Five protons and six neutrons in the 0f7/2 shell with a hexadecapole force: bounds on the lowest T = 1/2 level

Five protons and six neutrons occupy one j = 7/2 orbit, a finite basis of 16 states. In MeV,
H = −n₀ − 0.37 n₁ + 0.33 n₂ + 0.44 n₃ − 0.11 n₄ − 0.45 n₅ + 0.33 n₆ − 0.07 n₇,
where n_J counts the pairs of angular momentum J = 0, …, 7 (isospin 1 for even J, 0 for odd). The pair energies are those of a pure hexadecapole–hexadecapole attraction, rounded. Bound E, the lowest of the 82 levels with isospin T = 1/2 and any total spin I.

After allowing for any numerical error, bounds are rounded outwards (lower ones down, upper ones up), and the certificate's collected terms down. Gaps and percentages come from the printed numbers.

⟨H⟩ depends only on the mean n_J ≥ 0, so minimizing it under any conditions that every state obeys bounds E from below. There are 11·10/2 = 55 pairs, so E ≥ 55·(−1) = −55. Written as a sum over pairs, T² fixes Y = n₀ + n₂ + n₄ + n₆ at T(T + 1)/2 + 3·11·9/8 = 75/2. These sum rules give −45.38, at n₀ = 75/2 and n₅ = 35/2.

The square of the rank-k multipole operator (k = 1, …, 7) can't be negative. Recoupled into pairs, it is G_k = 11 + 2 Σ R_k(J) n_J ≥ 0, with R_k(J) = −8(−1)^J{7/2 7/2 J; 7/2 7/2 k} (a 6j symbol). The isovector one (k ≥ 1) is G′_k = 33 + 2 (Σ_(J even) − 3 Σ_(J odd)) R_k(J) n_J ≥ 0. The five holes form pairs too. In a channel of w = 2J + 1 (singlet) or 3(2J + 1) (triplet) states, reordering the operators counts h_J = n_J + w(1 − 2·11/16) ≥ 0 of them, so n₀ ≥ 9/8, n₁ ≥ 9/8, n₂ ≥ 45/8, n₃ ≥ 21/8, n₄ ≥ 81/8, n₅ ≥ 33/8, n₆ ≥ 117/8 and n₇ ≥ 45/8. The SO(5) quasi-spin Casimir gives n₀ = [(11 − v)(11 − v)/4 + t(t + 1) − 3/4]/8 at seniority v and reduced isospin t. State counting allows (v, t) = (1, 1/2), (3, 3/2), (3, 1/2) and (5, 1/2), with n₀ = 25/8, 19/8, 2 and 9/8, so n₀ ≤ 25/8.

Of these 23 inequalities the minimum violates 15. Each step imposes the violated one that raises the bound most. Only the closest runners-up are named, and bounds come from the unrounded minima.
1. Imposing n₀ ≤ 25/8 gives E ≥ −14.79, at n₀ = 25/8, n₄ = 275/8 and n₅ = 35/2. In its place, G₁ (which was −66) would give −20.39, G₅ (which was −51) would give −22.99 and G′₇ (which was −44) would give −24.45.
2. Imposing n₆ ≥ 117/8 gives E ≥ −8.35, at n₀ = 25/8, n₄ = 79/4, n₅ = 35/2 and n₆ = 117/8. In its place, G₁ (which was −22) would give −9.72, G₅ (which was −13) would give −11.79 and n₂ ≥ 45/8 would give −12.31.
3. Imposing n₂ ≥ 45/8 gives E ≥ −5.88, at n₀ = 25/8, n₂ = 45/8, n₄ = 113/8, n₅ = 35/2 and n₆ = 117/8. In its place, n₃ ≥ 21/8 would give −6.01.
4. G′₄ = 33 + (1386 n₀ − 1518 n₁ − 462 n₂ + 1818 n₃ + 154 n₄ − 1854 n₅ − 462 n₆ − 294 n₇)/693 is −17.9 there. Imposing G′₄ ≥ 0 gives E ≥ −2.89, at n₀ = 25/8, n₁ ≈ 15.54, n₂ = 45/8, n₃ ≈ 1.96, n₄ = 113/8 and n₆ = 117/8. In its place, n₃ ≥ 21/8 would give −3.54.
5. G₁ = 11 − (126 n₀ + 118 n₁ + 102 n₂ + 78 n₃ + 46 n₄ + 6 n₅ − 42 n₆ − 98 n₇)/63 is −36.5 there. Imposing G₁ ≥ 0 gives E ≥ −2.86, at n₀ = 25/8, n₂ = 45/8, n₃ ≈ 1.30, n₄ = 113/8, n₅ ≈ 11.30, n₆ = 117/8 and n₇ ≈ 4.89. In its place, G₃ (which was −16) would give −2.87.
6. Imposing n₃ ≥ 21/8 gives E ≥ −1.33, at n₀ = 25/8, n₂ = 45/8, n₃ = 21/8, n₄ = 113/8, n₅ ≈ 9.07, n₆ = 117/8 and n₇ = 151/26. In its place, G′₅ (which was −8.5) would give −2.86.
7. Imposing n₁ ≥ 9/8 gives E ≥ −0.78, at n₀ = 25/8, n₁ = 9/8, n₂ = 45/8, n₃ = 21/8, n₄ = 113/8, n₅ = 175/26, n₆ = 117/8 and n₇ = 365/52. In its place, G′₅ (which was −3.7) would give −0.95.
8. G₅ = 11 − (6006 n₀ + 286 n₁ − 3146 n₂ + 78 n₃ + 2678 n₄ − 2178 n₅ + 742 n₆ − 98 n₇)/3003 is −0.632 there. Imposing G₅ ≥ 0 gives E ≥ −0.72, at n₀ = 25/8, n₁ = 9/8, n₂ = 45/8, n₃ = 21/8, n₄ ≈ 13.61, n₅ ≈ 7.17, n₆ ≈ 15.14 and n₇ ≈ 6.58.
Now all 23 hold, and n₆ ≥ 117/8 and G′₄ are no longer tight. For a certificate, subtract the conditions with rounded multipliers, collect terms, and give all 55 pairs the lowest coefficient:
H ≥ H − 0.43974 (25/8 − n₀) − 0.49385 h₂ − 0.27058 G₁ − 1.2715 h₃ − 0.64 h₁ − 0.09625 G₅ − 0.66744 (Y − 75/2)
≥ 26.4552 − 0.4941 n₀ − 0.4941 n₁ − 0.4941 n₂ − 0.4940 n₃ − 0.4941 n₄ − 0.4941 n₅ − 0.4941 n₆ − 0.4941 n₇
≥ 26.4552 − 55·0.4941 ≥ −0.73. The unrounded certificate, which isn't printed, proves the stronger −0.72.
Leaving out one group at a time, the linear program falls to −2.96 without the hole pairs, to −1.27 without the odd-rank G_k and to −0.88 without seniority, and can spare the G′_k or the even-rank G_k.

Trial states in this sector bound E from above. The one of seniority 1, with n_J ≈ 3.13, 1.46, 6.37, 3.40, 11.46, 5.35, 16.55, 7.29, gives E ≤ 1.22. The best T = 1/2 vector in 133 determinants (40 ms), with n_J ≈ 2.77, 1.58, 6.26, 2.81, 12.29, 6.11, 16.18, 7.00, gives E ≤ 0.70. The best vector's excess of 1.43 MeV over −0.73 comes from the certificate's terms (multiplier times value in the unrounded state), led by 0.49385·0.633 for h₂ (22%), 0.64·0.458 for h₁ (20%), 0.27058·1.00 for G₁ (19%), 1.2715·0.185 for h₃ (16%) and 0.43974·0.351 for (25/8 − n₀) (11%). The other 12% is rounding and smaller terms.

For O of the form a†a†a† (T1) or a†a†a (T2), the three-body terms of O†O + OO† ≥ 0 cancel, which leaves 37 matrix conditions on the n_J, of size ≤ 8. Step 8 violates twelve, above all T2 at rank 5/2 and isospin 1/2. That one implies −79 n₀ + 173 n₁ + 50 n₂ + 112 n₃ − 28 n₄ − 5 n₅ − 4 n₆ − 18 n₇ ≥ 0, where step 8 has −73, and this cut alone gives −0.50. With all 37, a minimum (uncertified) has n_J ≈ 3.13, 1.49, 6.03, 2.63, 12.49, 6.74, 15.85, 6.64.
conditions | E ≥ | gap | time
sum rules | −45.38 | 1752% | <1 ms
linear program | −0.72 | 54% | 3 ms
+ T1 | −0.72 | 54% | 30 ms
+ T2 | −0.18 | 33% | 70 ms
Gaps to the upper bound are shares of the 2.63 MeV of binding below 3.33, the mean energy of all T = 1/2 states. So −0.18 ≤ E ≤ 0.70 MeV, with the lower bound from the T2 row, whose own certificate isn't printed.

With five protons, other numbers of neutrons and the least isospin that each allows, the two lower bounds and the upper one are:
neutrons | levels | linear program | + T1, T2 | E ≤
4 | 180 | −3.35 | −2.12 | −1.20
5 | 90 | −2.24 | −1.34 | 0.09
6 | 82 | −0.72 | −0.18 | 0.70
7 | 34 | 1.76 | 1.96 | 2.78
8 | 6 | 4.07 | 4.17 | 4.56
The second difference E(5) + E(7) − 2E(6) is therefore between −0.78 and 3.23 MeV. Its sign is left open.